Li²⁺ in a spherical cavity: hypervirial bounds

In atomic units, H = −½∇² − 3/r acts in the 3D continuum region r < 0.25, with ψ = 0 at r = 0.25. Use moments of the density to locate E, the lowest level with ℓ = 0, and its force on the wall at r = R = 0.25, meaning −∂E/∂R at fixed potential. Levels are counted within that sector.

Bounds, including intermediate ones, are rounded outwards (lower ones down, upper ones up), and the e at which the search starts is rounded down. Gaps come from the printed numbers.

With r = 0.25x and e = 0.125E, u = r × (radial function) obeys −u″ + Qu = eu, where Q = −(3/2)/x. Let ∫u² dx = 1 and w = u′(1)². For g(0) = 0, the commutator with g∂ + ∂g gives ⟨Dg⟩ = g(1)w, where Dg = ½g‴ + 2(e − Q)g′ − Q′g. So
  g = x: w = 2e + (3/2)⟨1/x⟩
  g = x²: w = 4e⟨x⟩ + 9/2
  g = x³: w = 6e⟨x²⟩ + 3 + (15/2)⟨x⟩
  g = x⁴: w = 8e⟨x³⟩ + 12⟨x⟩ + (21/2)⟨x²⟩
  g = x⁵: w = 10e⟨x⁴⟩ + 30⟨x²⟩ + (27/2)⟨x³⟩
  g = x⁶: w = 12e⟨x⁵⟩ + 60⟨x³⟩ + (33/2)⟨x⁴⟩
If Dg > 0 inside and g(1) ≤ 0, the two sides have opposite signs, so no level has that e. Dg is linear in e, so checking two energies excludes all between. The windows below are placed knowing the levels, from local-energy bounds.

Removing the wall at r = 0.25 lowers every level, to the Coulomb level n = 1, so E ≥ −3²/(2·1²) = −4.500. The search therefore starts at e = −1.

g = x − 3x² + 2x³ has g(1) = 0 and
  x·Dg = e(2x − 12x² + 12x³) + 3/2 − (15/2)x + 15x².
At e = −1 that is 3/2 − (19/2)x + 27x² − 12x³, which stays above 0.58 on 0 < x < 1, coming closest near x = 0.20.
At e = 2 that is 3/2 − (7/2)x − 9x² + 24x³, which stays above 0.18 on 0 < x < 1, coming closest near x = 0.38.
This excludes −1 ≤ e ≤ 2.

g = x − 5x² + 6x³ − 2x⁴ has g(1) = 0 and
  x·Dg = e(2x − 20x² + 36x³ − 16x⁴) + 3/2 − (9/2)x + 21x² − 21x³.
At e = 2 that is 3/2 − ½x − 19x² + 51x³ − 32x⁴, which stays above 0.69 on 0 < x < 1, coming closest near x = 0.37.
At e = 3 that is 3/2 + (3/2)x − 39x² + 87x³ − 48x⁴, which stays above 0.19 on 0 < x < 1, coming closest near x = 0.41.
This excludes 2 ≤ e ≤ 3.

g = x − 2x² − 7x³ + 19x⁴ − 15x⁵ + 4x⁶ has g(1) = 0 and
  x·Dg = e(2x − 8x² − 42x³ + 152x⁴ − 150x⁵ + 48x⁶) + 3/2 − 30x + (351/2)x² − (501/2)x³ + (75/2)x⁴ + 66x⁵.
At e = 3 that is 3/2 − 24x + (303/2)x² − (753/2)x³ + (987/2)x⁴ − 384x⁵ + 144x⁶, which stays above 0.24 on 0 < x < 1, coming closest near x = 0.13.
At e = 5 that is 3/2 − 20x + (271/2)x² − (921/2)x³ + (1595/2)x⁴ − 684x⁵ + 240x⁶, which stays above 0.03 on 0 < x < 1, coming closest near x = 0.49.
This excludes 3 ≤ e ≤ 5.

g = x − 49x² + 248x³ − 451x⁴ + 347x⁵ − 96x⁶ has g(1) = 0 and
  x·Dg = e(2x − 196x² + 1488x³ − 3608x⁴ + 3470x⁵ − 1152x⁶) + 3/2 + (1047/2)x − 3552x² + (11349/2)x³ − (2151/2)x⁴ − 1584x⁵.
At e = 15 that is 3/2 + (1107/2)x − 6492x² + (55989/2)x³ − (110391/2)x⁴ + 50466x⁵ − 17280x⁶, which stays above 0.96 on 0 < x < 1, coming closest near x = 0.26.
At e = 17 that is 3/2 + (1115/2)x − 6884x² + (61941/2)x³ − (124823/2)x⁴ + 57406x⁵ − 19584x⁶, which stays above 0.6 on 0 < x < 1, coming closest near x = 0.71.
This excludes 15 ≤ e ≤ 17.

Local-energy bounds show that the lowest level is the only one between e = 5 and 15, with the next Δ ≈ 28.7 higher. For each degree of g, linear programs extend chains of excluded windows inwards from those two values until the steps become small, each aimed part of the way to the known level and checked exactly. On what is left, any g with g(1) = 1 puts w between the extremes of Dg.
degree | new windows | e ≥ | e ≤ | gap/Δ | w ≥ | w ≤ | seconds
4 | 0 | 5 | 15 | 0.35 | 13 | 39 | 0.07
6 | 12 | 5.9 | 8.3 | 0.084 | 15.7 | 21.5 | 0.2
8 | 13 | 5.9 | 7.0 | 0.038 | 15.8 | 18.4 | 0.3
10 | 20 | 6.01 | 6.38 | 0.013 | 15.93 | 16.84 | 0.6
12 | 4 | 6.04 | 6.37 | 0.011 | 16.00 | 16.81 | 0.3
14 | 4 | 6.05 | 6.36 | 0.011 | 16.04 | 16.78 | 0.4
16 | 4 | 6.06 | 6.35 | 0.010 | 16.06 | 16.75 | 0.5
The best of these give 48.4 ≤ E ≤ 50.8, and the force w/(2R³) = w/0.03125 lies between 513 and 536.

The eigenfunction has e ≈ 6.08, ⟨1/x⟩ ≈ 2.625, ⟨x⟩ ≈ 0.4769 and ⟨x²⟩ ≈ 0.2610 (uncertified), so the first relation reads w ≈ 12.16 + 3.94 ≈ 16.1.